Raising a 2-RDM bound without knowing the answer: 5 electrons in 6 orbitals of the radical C[C]=BCC with its C2–B bond stretched to 2.25 Å

The radical C₄H₈B (SMILES C[C]=BCC, with its heavy atoms numbered from the left), with its C2–B bond stretched from 1.35 to 2.25 Å. Bond lengths in Å: C1–C2 1.45. We keep 5 electrons in 6 localized ROHF/6-31G* orbitals of the doublet, and freeze the other 32. Filled in the mean field: 1 = σ(C1–C2), 2 = π(C2–B). Half filled: 3 = p(C2). Empty: 4 = π*(C2–B), 5 = p(B), 6 = σ*(C1–C2).

H = Σ h_pq E_pq + ½ Σ (pq|rs)(E_pq E_rs − δ_qr E_ps), where E_pq = a_p†a_q + b_p†b_q, and a and b annihilate up and down electrons. Our bounds are for this finite model, defined by these rounded integrals, with h_pq = h_qp, (pq|rs) = (qp|rs) = (rs|pq) and all others zero. Repulsion integrals under 2 were replaced by their mean field. All energies are in millihartree.
h11 = −2530, h22 = −1480, h33 = −1884, h44 = −1509, h55 = −1076, h66 = −1450, h12 = −27, h14 = 8, h16 = 196, h24 = −403, h26 = 1, h35 = 123, h46 = −8
(11|11) = 701, (11|22) = 309, (11|33) = 471, (11|44) = 363, (11|55) = 196, (11|66) = 644, (22|22) = 343, (22|33) = 333, (22|44) = 362, (22|55) = 318, (22|66) = 300, (33|33) = 526, (33|44) = 379, (33|55) = 234, (33|66) = 460, (44|44) = 402, (44|55) = 325, (44|66) = 357, (55|55) = 473, (55|66) = 189, (66|66) = 647
(12|12) = 18, (13|13) = 41, (14|14) = 24, (15|15) = 4, (16|16) = 144, (23|23) = 13, (24|24) = 137, (25|25) = 12, (26|26) = 10, (34|34) = 15, (35|35) = 19, (36|36) = 27, (45|45) = 13, (46|46) = 20, (56|56) = 2
(11|12) = 7, (11|14) = −3, (11|16) = −16, (11|24) = 142, (11|26) = 2, (11|35) = −59, (11|46) = −2, (22|12) = 2, (22|16) = −55, (22|24) = 14, (22|26) = −2, (22|35) = −7, (33|12) = 3, (33|14) = −2, (33|16) = −97, (33|24) = 131, (33|35) = −60, (33|46) = −2, (44|16) = −73, (44|24) = 40, (44|35) = −18, (55|12) = −2, (55|14) = 2, (55|16) = −28, (55|24) = −92, (55|26) = −2, (55|35) = 36, (66|12) = 6, (66|14) = −3, (66|16) = 4, (66|24) = 140, (66|26) = 2, (66|35) = −58, (66|46) = −3
(12|14) = 18, (12|16) = 2, (12|24) = 3, (12|26) = −11, (12|46) = −17, (13|15) = −9, (13|36) = −30, (13|56) = 8, (14|26) = −14, (14|46) = −20, (15|36) = 7, (15|56) = −2, (16|24) = −40, (16|26) = 2, (16|35) = 16, (23|34) = 13, (23|45) = −5, (24|35) = −41, (24|46) = −2, (25|34) = −4, (25|45) = −11, (26|46) = 14, (34|45) = −2, (36|56) = −7

We want a good lower bound on the energy E of the lowest doublet, and will compare with a trial state only at the end. The variational 2-RDM (two-electron reduced density matrix) lower bound, or bootstrap, is a semidefinite program. Its unknowns are the one- and two-body moments (expectation values), and it minimizes ⟨H⟩ under conditions that the true state meets. The moments that it finds, the minimizer, need not be those of any state. They can be taken real, and averaged over spin rotations and the changes of orbitals' signs that leave H unchanged. For an open shell, averaging over rotations makes the program smaller but the bound weaker. We start with the sum rules ⟨N⟩ = 5, ⟨E_pq N⟩ = 5⟨E_pq⟩ and ⟨S²⟩ = ¾, and with ⟨O†O⟩ ≥ 0 for every O that removes two electrons (the P condition), adds two (Q) or moves one (G). At each step we try further conditions, going on to larger ones, up to a limit, if none gains much. We shortlist them by their results, and from that list keep the cheapest that gains at least two thirds as much as the best.

For orbital 1, say, α1 = a1†a1, β1 = b1†b1, α1′ = 1 − α1, n1 = E11, m1 = 2 − n1, q1 = n1 − 1, S1 is its spin, and s1 and d1 project on single and double occupation. Numbers are computed in floating point unless they are called proved. Proved bounds are rounded outwards. Unproved energies and gains can be off by 1 in their last digit, as we round them so that they add up. Working uses the printed numbers, an expectation value given without working uses the unrounded moments, and a 0 may be a small number rounded.

Step 1. P, Q and G give −6195.951. We show a few of the moments, rounded, in units of 10⁻⁴.
moment | meaning | minimizer
m2 | holes in π(C2–B) | 4050
n4 | electrons in π*(C2–B) | 2773
n5 | electrons in p(B) | 1298
m2n4 | holes in π(C2–B) times electrons in π*(C2–B) | 5343
m2n5 | holes in π(C2–B) times electrons in p(B) | 1349
q3n5 | excess electrons in p(C2) times electrons in p(B) | −615
S3·S5 | spin correlation of p(C2) and p(B) | −513
S2·S3 | spin correlation of π(C2–B) and p(C2) | −365
S2·S4 | spin correlation of π(C2–B) and π*(C2–B) | −148
E42² | a pair from π(C2–B) to π*(C2–B) | −5525
E42E53 | electrons from π(C2–B) to π*(C2–B) and from p(C2) to p(B) | 2978
E53 | an electron from p(C2) to p(B) | 1748

Erdahl's T1 condition is ⟨O†O + OO†⟩ ≥ 0 for any sum O of products of three annihilators. The three-body terms cancel. T2 is like T1, but for products of a creator followed by two annihilators. The negative eigenvalues of the whole T1 matrix, over spin orbitals, add up to −2287 in those units, with most weight on products of the orbitals 224 (16%), 335 (15%), 234 (10%) and 334 (7%). Those of T2 add up to −9445, led by 4†24 (13%), 4†34 (13%), 4†45 (4%) and 3†24 (4%).

To find the numbered tests, we scan thousands of simple inequalities at the minimizer, and pick a few that it breaks, favouring short ones with a large estimated gain.

(1) X = q3 + n5, the electrons in p(C2) and p(B) less 1, takes integer values, so X² ≥ X.
⟨X⟩ = ⟨q3 + n5⟩ = −6 + 1298 = 1292
⟨X²⟩ = ⟨1 + n5 − s3 + 2 d5 + 2 q3n5⟩ = 10000 + 1298 − 9484 + 2(19) + 2(−615) = 622
⟨½X(X − 1)⟩ = ½(622) − ½(1292) = −335, which is impossible.

(2) An orbital that is empty or doubly occupied acts as a spin ½ (Anderson's pseudospin), which adding a pair flips. W = ¼[(n2 − 1)(n3 − 1) − (E23² + E32²)] is a product of the pseudospins of π(C2–B) and p(C2). It is ¼ or −¾ if neither is singly occupied, and otherwise 0. So W ≤ ¼(1 − s3).
⟨¼(1 − s3) − W⟩ = ⟨¼ − ¼ q3 − ¼ s3 + ¼ m2q3 + ½ E32²⟩ = 2500 − ¼(−6) − ¼(9484) + ¼(−256) + ½(−257) = −62, which is impossible.

(3) The spin of π(C2–B) can couple to σ(C1–C2) only while that holds one electron, and S1·S2 is −¾ in a singlet and ¼ in a triplet. So S1·S2 ≥ −¾ s1.
⟨¾ s1 + S1·S2⟩ = ¾(16) + (−73) = −61, which is impossible.

T2′ extends T2 by letting each of its two squares add its own single annihilators, on any of the same orbitals, to O. Braces limit O to some orbitals. Three sets in braces give the orbitals for each of O's three factors. Doublet or quartet limits O to that spin. We can ask that a few orbitals have a positive reduced density matrix, with only the electron numbers and spins that the other orbitals can complete. Its higher moments are new unknowns, shared with any other condition on those orbitals.
A condition's cost is its number of Lagrange multipliers: one for an equation or inequality, and r(r + 1)/2 for each spin block with r rows, which makes 2034 for P, Q and G. Its least eigenvalue is that of its matrix at the current minimizer, in the moments' units, with a row for each distinct product of operators. Its gain is the rise in the bound when we add it and solve again. A density matrix has a row for each allowed state. Higher moments are chosen to make the least eigenvalue as large as possible, even where kept conditions share them.
To search for good orbitals for a type of condition, we estimate the gains of many choices, solve with up to three of the most promising, and list the best. Other candidates may just take the orbitals of a numbered test. In all we solve with 18 conditions, and list 10.
condition | cost | least eigenvalue | gain
(3) alone | 1 | – | 0.494
density matrix of {1,2} | 15 | −10 | 0.536
(1) for every choice of orbitals | 15 | – | 0.806
density matrix of {2,3} | 15 | −31 | 0.032
density matrix of {3,5} | 15 | −42 | 0.791
(2) for every choice of orbitals | 30 | – | 0.032
T1 on {2,3,4} | 37 | −215 | 0.771
T2 on {2,4}†{3,5}{3,5} | 39 | −245 | 0.941
quartet T2 on {1,2,4} | 45 | −42 | 0.628
T2′ on {1,2} | 81 | −40 | 0.536
We keep (1) for every choice of orbitals, and the bound rises to −6195.145.

Step 2. From here on we mostly pick moments that have changed a lot, or that a test below depends on.
moment | meaning | last minimizer | minimizer
d6 | σ*(C1–C2) doubly occupied | 78 | 82
m1 | holes in σ(C1–C2) | 184 | 179
S3·S4 | spin correlation of p(C2) and π*(C2–B) | −86 | 134
S3·S5 | spin correlation of p(C2) and p(B) | −513 | −825
E53 | an electron from p(C2) to p(B) | 1748 | 1870

The negative eigenvalues of T1 add up to −2700, led by 234 (19%), 334 (9%), 224 (8%) and 335 (8%). Those of T2 add up to −9238, led by 4†24 (11%), 4†34 (10%), 3†24 (3%) and 4†45 (3%).

(4) While σ(C1–C2) holds one electron, the other orbitals have spin 0 or 1, to make ½ in all. Then S1·S = ½(S² + S1² − (S − S1)²) is ¾ or −¼. So S1·S ≥ −¼ s1.
⟨S1·S⟩ = ⟨¾ s1 + S1·S2 + S1·S3 + S1·S4 + S1·S5 + S1·S6⟩ = ¾(14) + (−60) + (−4) + (−1) + (−5) + 0 = −59.5
⟨¼ s1 + S1·S⟩ = ¼(14) + (−59.5) = −56, which is impossible.

(5) The spin of σ(C1–C2) can't pair fully with π(C2–B) and p(C2) at once. They have spin j ≤ 1, and its product with a spin ½ is at least −(j + 1)/2. So S1·(S2 + S3) ≥ −s1.
⟨s1 + S1·S2 + S1·S3⟩ = 14 + (−60) + (−4) = −50, which is impossible.

(6) The spin of π*(C2–B) can couple to σ*(C1–C2) only while that holds one electron. So S4·S6 ≥ −¾ s6.
⟨¾ s6 + S4·S6⟩ = ¾(7) + (−32) = −26.75, which is impossible.

We solve with 15 conditions, and list 8.
condition | cost | least eigenvalue | gain
(5) alone | 1 | – | 0.323
(4) for every choice of orbitals | 6 | – | 0.381
(6) for every choice of orbitals | 30 | – | 0.516
T1 on {2,3,4} | 37 | −163 | 0.731
(5) for every choice of orbitals | 60 | – | 0.541
T2′ on {1,2} | 81 | −33 | 0.436
quartet T2 on {1,2,4,6} | 300 | −39 | 1.343
T2 on {2,4}†{3,5}{2,3,4,5} | 355 | −431 | 1.498
We keep quartet T2 on {1,2,4,6}, and the bound rises to −6193.802.

Step 3.
moment | meaning | last minimizer | minimizer
S2·S3 | spin correlation of π(C2–B) and p(C2) | −147 | −241
S2·S6 | spin correlation of π(C2–B) and σ*(C1–C2) | 10 | 27
S3·S5 | spin correlation of p(C2) and p(B) | −825 | −712
E42 | an electron from π(C2–B) to π*(C2–B) | 977 | 960
E32E43 | electrons from π(C2–B) to p(C2) and from p(C2) to π*(C2–B) | −3587 | −3755

The negative eigenvalues of T1 add up to −2384, led by 234 (21%), 334 (11%), 335 (10%) and 224 (10%). Those of T2 add up to −8110, led by 4†24 (12%), 4†34 (11%), 3†24 (5%) and 2†33 (4%).

(7) W = S4·S6 − 3 S2·S6 vanishes unless σ*(C1–C2) has an unpaired electron. If only orbital 4 has one too, W ≥ −¾, and if only 2 has, W ≥ −¾. If both have, W is −½ in the quartet and ½ ± ½√13 in the doublets. So, rounding down, W ≥ −(11/8) s6.
⟨(11/8) s6 + S4·S6 − 3 S2·S6⟩ = (11/8)(32) + (−10) − 3(27) = −47, which is impossible.

(8) This tests the amplitude for moving an electron from π(C2–B) to π*(C2–B) with the T2 operators u = b4†a2a4, v = b2†a2a4, w = b3†a3a4 and x = b3†a2a3, writing (u,v) for ⟨u†v + vu†⟩.
(u,u) = ⟨α2α4β4′ + α2′α4′β4⟩ = ⟨α4 − α2′α4 + α2′β4 − α4β4⟩ = 1377 − 1373 + 1280 − 1068 = 216
(v,v) = ⟨α2β2′α4 + α2′β2α4′⟩ = ⟨α2′ − α2′β2′ − α2′α4 + β2′α4⟩ = 2031 − 1487 − 1373 + 1280 = 451
(w,w) = ⟨α3β3′α4 + α3′β3α4′⟩ = ⟨β3 − α3β3 + α3α4 − β3α4⟩ = 4979 − 312 + 681 − 619 = 4729
(x,x) = ⟨α2α3β3′ + α2′α3′β3⟩ = ⟨α3 − α2′α3 + α2′β3 − α3β3⟩ = 4979 − 1125 + 965 − 312 = 4507
(u,v) = ⟨b4†b2α2′ − b4†b2α4⟩ = 2 − (−206) = 208
(u,w) = ⟨−a3†b4†b3a2⟩ = 1134
(u,x) = ⟨−a3†b4†b3a4⟩ = 61
(v,w) = ⟨−a2†b3†b2a3⟩ = −160
(v,x) = ⟨−a4†b3†b2a3⟩ = 1134
(w,x) = ⟨−a4†a2α3 + a4†a2β3⟩ = −743 + (−391) = −1134
For O = 13u − 7v − 3w + x, (O,O) = 169(216) + 49(451) + 9(4729) + 4507 − 182(208) − 78(1134) + 26(61) + 42(−160) − 14(1134) − 6(−1134) = −34843, which is impossible.

We solve with 15 conditions, and list 8.
condition | cost | least eigenvalue | gain
(7) alone | 1 | – | 0.066
(8) alone | 1 | – | 0.380
T2′ on {2,6} | 81 | −22 | 0.056
density matrix of {2,3,4} | 104 | −24 | 2.513
quartet T2 on {2,3,4,5} | 300 | −183 | 0.901
T2 on {2,4}†{3,5}{2,3,4,5} | 355 | −391 | 1.290
T2 on {2,3,4}†{3,5}{2,3,4,5} | 786 | −434 | 1.643
T1 on {1,2,3,4,5} | 875 | −318 | 2.080
We keep the density matrix of {2,3,4}, and the bound rises to −6191.289.

Step 4.
moment | meaning | last minimizer | minimizer
S2·S3 | spin correlation of π(C2–B) and p(C2) | −241 | −67
S3·S5 | spin correlation of p(C2) and p(B) | −712 | −806
S4·S5 | spin correlation of π*(C2–B) and p(B) | 35 | −122
S5·S6 | spin correlation of p(B) and σ*(C1–C2) | −26 | −69
E53 | an electron from p(C2) to p(B) | 1788 | 1875

The negative eigenvalues of T1 add up to −1532, led by 335 (13%), 334 (10%), 224 (9%) and 233 (8%). Those of T2 add up to −4988, led by 5†16 (5%), 5†35 (4%), 4†24 (4%) and 5†33 (4%).

(9) X = α3 + α5 + α6 − β6 takes integer values, so X(X − 1) ≥ 0.
⟨½X(X − 1)⟩ = ⟨β6 + α3α5 + α3α6 − α3β6 + α5α6 − α5β6 − α6β6⟩ = 86 + 0 + 33 − 58 + 6 − 52 − 68 = −53, which is impossible.

Three-positivity is ⟨O†O⟩ ≥ 0 for every O with terms of degree one and three, with the three-body moments as new unknowns.
We solve with 20 conditions, and list 10.
condition | cost | least eigenvalue | gain
(9) alone | 1 | – | 0.146
(9) for every choice of orbitals | 60 | – | 0.148
T2′ on {5,6} | 81 | −28 | 0.076
quartet T2 on {1,3,5,6} | 300 | −55 | 0.393
T1 on {1,2,3,4,5} | 875 | −269 | 0.462
T1 on {1,2,3,4,6} | 875 | −31 | 1.155
three-positivity on {1,4,6} | 1094 | −13 | 0.509
T2 on {2,3,5}†{2,3,4}{2,3,4,5} | 1206 | −224 | 0.568
T2′ on {2,3,4,5}†{2,3,5}{3,4,5} | 2380 | −383 | 1.893
all of T1 | 2695 | −272 | 2.957
We keep all of T1, and the bound rises to −6188.332.

Step 5.
moment | meaning | last minimizer | minimizer
S2·S5 | spin correlation of π(C2–B) and p(B) | 33 | −19
S3·S5 | spin correlation of p(C2) and p(B) | −806 | −672
S5·S6 | spin correlation of p(B) and σ*(C1–C2) | −69 | −3
E42 | an electron from π(C2–B) to π*(C2–B) | 988 | 938
E61E24 | electrons from σ(C1–C2) to σ*(C1–C2) and from π*(C2–B) to π(C2–B) | −331 | −278

The negative eigenvalues of T2 add up to −1600, led by 5†35 (10%), 3†24 (8%), 3†25 (7%) and 5†33 (7%).

We solve with 8 conditions, and list 6.
condition | cost | least eigenvalue | gain
three-positivity on {2,3,5} | 1094 | −28 | 0.175
T2 on {2,3,4,5}†{2,3,4}{2,3,4,5} | 2130 | −167 | 0.739
T2′ on {2,3,4,5}†{2,3,5}{3,4,5} | 2380 | −229 | 1.300
quartet T2 | 4095 | −42 | 0.373
T2′ on {2,3,4,5,6} | 10455 | −231 | 1.822
three-positivity on {2,3,4,5,6} | 21330 | −156 | 2.799
We keep three-positivity on {2,3,4,5,6}, and the bound rises to −6185.533.

We stop here, as the conditions have grown too costly.

How much is still missing? The bound has risen by 10.418, while the sum of T2's negative eigenvalues, in units of 10⁻⁴, has gone from −9445 to −168. But that sum can't see what T2 itself misses, so a small one doesn't mean a small gap. To know, we need an upper bound.
A configuration lists the number of electrons in each orbital. The upper bound comes from a trial state, here the lowest doublet eigenvector, at −6184.314. Its main configurations, with their weights rounded down, are 221000 79.7%, 201200 11.2%, 211100 5.0%, 210110 1.5%, 220010 1.1%, 021002 0.38%. So the gap was 11.637 and is now 1.219, with 90% of it closed.

These five additions cost 24444. Leaving out each addition in turn would lose 0.003, 0.054, 0.001, 1.784 and 2.799. For comparison, P, Q and G would leave 5.921 with all of T1 at a cost of 2695, or 1.122 with all of T2′ at a cost of 30201.

For the member of the multiplet with Sz = S, which S₊ annihilates, instead of the average over rotations, P, Q and G alone would cost 5772 and leave an energy gap of 5.173.

For the conditions that we kept, the Lagrange multipliers write H as a constant plus terms with nonnegative expectation values (a sum-of-squares certificate, too long to print). Rounding them and the trial state, checking in exact arithmetic and rounding the result outwards proves −6185.534 ≤ E ≤ −6184.314.
Evaluating the certificate in the trial state shows where the remaining gap is, rounded so as to add up: 0.043 in P, 0.224 in G, 0.009 in (1) for every choice of orbitals, 0.179 in quartet T2 on {1,2,4,6}, 0.003 in the density matrix of {2,3,4}, 0.499 in all of T1 and 0.262 in three-positivity on {2,3,4,5,6}. The other condition has under 0.001.